Two bosons on a ring with two barriers

Two bosons (ħ = m = 1) move in the continuum on a ring of circumference 8, with −4 ≤ x ≤ 4, in the potential v(x) = 2χ[−1.5, −0.5] + 0.5χ[0.5, 1.5], where χ is 1 on its interval and 0 elsewhere. They have the Gaussian repulsion w(r) = exp(−r²) along the chord r = (8/π)|sin(πΔx/8)|. E is the lowest level without flux. What does a flux Φ of half a quantum do?

Bounds, including those on w and one-particle levels, are rounded outwards (lower ones down, upper ones up). Tabulated gaps come from the printed numbers.

The lowest one-particle levels are:
Φ | orbital | free wavenumber | energy to first order in v | certified at least
0 | 1 | 0 | 0 + 0.312 | 0.108
0 | 2, 3 | ±(1/4)π | 0.308 + 0.313 ± 0.169 | 0.435, 0.695
0 | 4, 5 | ±(1/2)π | 1.234 + 0.313 ± 0.199 | 1.329, 1.766
½ | 1, 2 | ±(1/8)π | 0.077 + 0.312 ± 0.251 | 0.115, 0.388
Dropping w gives E ≥ 2 × 0.108 = 0.216, and w ≥ w(8/π) ≥ 0.001 raises that to 0.217.

A preliminary trial state gives E ≤ 0.47. Bazley's inequality w ≥ P[P(w + c)⁻¹P]⁻¹P − c holds for any projection P and shift c > 0. If P keeps the orbital products with energy under the cutoff 0.47 + c, all others stay at or above 0.47, and a finite matrix gives the bound. For the orbitals (1,1) alone, ⟨w⟩ ≈ 0.363 would become 1/2.005 − 0.3 ≈ 0.199 at c = 0.3. The cutoff 0.77 keeps (1,1) and (1,2), where 1/(w + 0.3) ≈ [[2.005, −0.110], [−0.110, 1.785]]. From unrounded entries and orbital energies, H becomes [[0.418, 0.031], [0.031, 0.806]], which gives 0.415. The final trial state's main configurations in the first eight orbitals have these uncertified weights.
orbitals | energy | in that matrix's lowest state | in the final trial state
(1,1) | 2 × 0.108 = 0.216 | 0.9938 | 0.8521
(2,2) | 2 × 0.435 = 0.870 | left out | 0.0692
(1,3) | 0.108 + 0.695 = 0.803 | left out | 0.0579
(1,2) | 0.108 + 0.435 = 0.543 | 0.0062 | 0.0092
(3,3) | 2 × 0.695 = 1.390 | left out | 0.0055
(1,4) | 0.108 + 1.329 = 1.437 | left out | 0.0016
(2,3) | 0.435 + 0.695 = 1.130 | left out | 0.0013
all others | – | under 0.0005 | 0.0032

Rayleigh–Ritz gives upper bounds, and gaps are relative to w's effect, 0.244.
c | cutoff | states | lower | upper | gap | time
0.3 | 0.77 | 2 | 0.41 | 0.58 | 70% | 40 ms
1 | 1.47 | 7 | 0.454 | 0.467 | 5.3% | 40 ms
3 | 3.47 | 17 | 0.4600 | 0.4614 | 0.57% | 40 ms
10 | 10.47 | 53 | 0.460239 | 0.460259 | 0.0082% | 50 ms
At the fixed cutoff 3.47, c = 0.15 gives 0.44889, c = 1.5 gives 0.45891, c = 3 gives 0.46002 and c = 3.3 gives only the omitted states' 3.47 − 3.3 = 0.17. Altogether 0.460239 ≤ E ≤ 0.460259. Even without w, the enclosures of the orbital energies would leave a gap of 8.8×10⁻⁶.

The same method encloses the other state.
state | bound without w | main orbitals and weight | lower | upper | minus E
lowest level at Φ = ½ | 0.230 | (1,1), 84% | 0.493634 | 0.493648 | [0.033375, 0.033409]
The flux raises the ground state by between 0.033375 and 0.033409.

Other repulsions give:
w | ground state at Φ = 0 | at Φ = ½ | shift
0.1 exp(−r²) | [0.25224, 0.25226] | [0.26830, 0.26832] | [0.01604, 0.01608]
0.25 exp(−r²) | [0.29985, 0.29987] | [0.31903, 0.31904] | [0.01916, 0.01919]
0.5 exp(−r²) | [0.36662, 0.36665] | [0.39111, 0.39113] | [0.02446, 0.02451]
1.5 exp(−r²) | [0.51794, 0.51797] | [0.55665, 0.55668] | [0.03868, 0.03874]